A particle in a wavy disc with the harmonics 2 and 3

A hard wall follows (1.5ρ cos t, ρ sin t), with ρ = 1 − 0.2 cos 2t + 0.05 cos 3t. Bound the lowest eigenvalue λ of the continuum −∇² inside.

Bounds, including those on the sums u and v, are rounded outwards (lower ones down, upper ones up). Percentages come from the printed bounds.

The area is 1.531875π, so Faber–Krahn gives λ ≥ 3.775. In polar coordinates, these two sums solve −∇²ψ = k²ψ exactly, for k = 1.89 and 2.02:

u = J₀(1.89r) − 0.1 J₁(1.89r) cos θ + 0.1 J₂(1.89r) cos 2θ + 0.16 J₃(1.89r) cos 3θ
v = J₀(2.02r) + 0.07 J₁(2.02r) cos θ − 0.01 J₂(2.02r) cos 2θ + 0.21 J₃(2.02r) cos 3θ

Along the part of the wall that symmetry doesn't repeat, with each term rounded to four decimals and left out if that gives zero:

t | r, θ | u on the wall | v on the wall
0° | 1.275, 0.0° | −0.0026 − 0.0518 + 0.0433 + 0.0320 = 0.0209 | −0.0852 + 0.0334 − 0.0046 + 0.0484 = −0.0080
15° | 1.269, 10.1° | 0.0034 − 0.0512 + 0.0404 + 0.0273 = 0.0199 | −0.0793 + 0.0331 − 0.0043 + 0.0414 = −0.0091
30° | 1.253, 21.1° | 0.0194 − 0.0492 + 0.0316 + 0.0139 = 0.0157 | −0.0635 + 0.0320 − 0.0033 + 0.0211 = −0.0137
45° | 1.230, 33.7° | 0.0426 − 0.0446 + 0.0161 − 0.0057 = 0.0084 | −0.0404 + 0.0292 − 0.0017 − 0.0086 = −0.0215
60° | 1.203, 49.1° | 0.0699 − 0.0356 − 0.0058 − 0.0236 = 0.0049 | −0.0130 + 0.0235 + 0.0006 − 0.0360 = −0.0249
75° | 1.185, 68.1° | 0.0889 − 0.0205 − 0.0291 − 0.0247 = 0.0146 | 0.0063 + 0.0136 + 0.0031 − 0.0377 = −0.0147
90° | 1.200, 90.0° | 0.0729 − 0.0408 = 0.0321 | −0.0099 + 0.0043 = −0.0056
105° | 1.258, 111.9° | 0.0141 + 0.0196 − 0.0308 + 0.0283 = 0.0312 | −0.0688 − 0.0127 + 0.0033 + 0.0429 = −0.0353
120° | 1.317, 130.9° | −0.0434 + 0.0327 − 0.0064 + 0.0289 = 0.0118 | −0.1251 − 0.0208 + 0.0007 + 0.0436 = −0.1016
135° | 1.320, 146.3° | −0.0456 + 0.0415 + 0.0171 + 0.0066 = 0.0196 | −0.1273 − 0.0263 − 0.0018 + 0.0100 = −0.1454
150° | 1.253, 158.9° | 0.0194 + 0.0492 + 0.0316 − 0.0139 = 0.0863 | −0.0635 − 0.0320 − 0.0033 − 0.0211 = −0.1199
165° | 1.165, 169.9° | 0.1095 + 0.0547 + 0.0371 − 0.0224 = 0.1789 | 0.0272 − 0.0365 − 0.0040 − 0.0343 = −0.0476
180° | 1.125, 180.0° | 0.1517 + 0.0565 + 0.0380 − 0.0239 = 0.2223 | 0.0705 − 0.0381 − 0.0041 − 0.0368 = −0.0085

A fine grid with a bound on the second derivative proves u ≥ 0.0046 and v ≤ −0.0052 on the whole wall. As v(0) = 1, a nodal domain of v lies inside, so λ ≤ 2.02² = 4.0804. If u were negative somewhere inside, that nodal domain would have the level 1.89², and so by Faber–Krahn an area of at least 1.618π. The area 1.531875π is too small. So u is positive, and by Barta λ ≥ 1.89² = 3.5721, which falls short of the first bound. Linear programs for the coefficients, which must leave a margin for the gaps in the grid, give:

highest order | lower | upper | gap/upper | time
0 | 3.27 | 4.57 | 28% | 0.2 s
1 | 3.39 | 4.24 | 20% | 0.4 s
2 | 3.51 | 4.24 | 17% | 0.4 s
4 | 3.68 | 3.96 | 7.1% | 0.4 s
7 | 3.773 | 3.872 | 2.6% | 0.6 s
11 | 3.803 | 3.844 | 1.1% | 0.9 s
17 | 3.817 | 3.831 | 0.37% | 1.4 s

The best lower bound, 3.817, beats Faber–Krahn by 1.1%.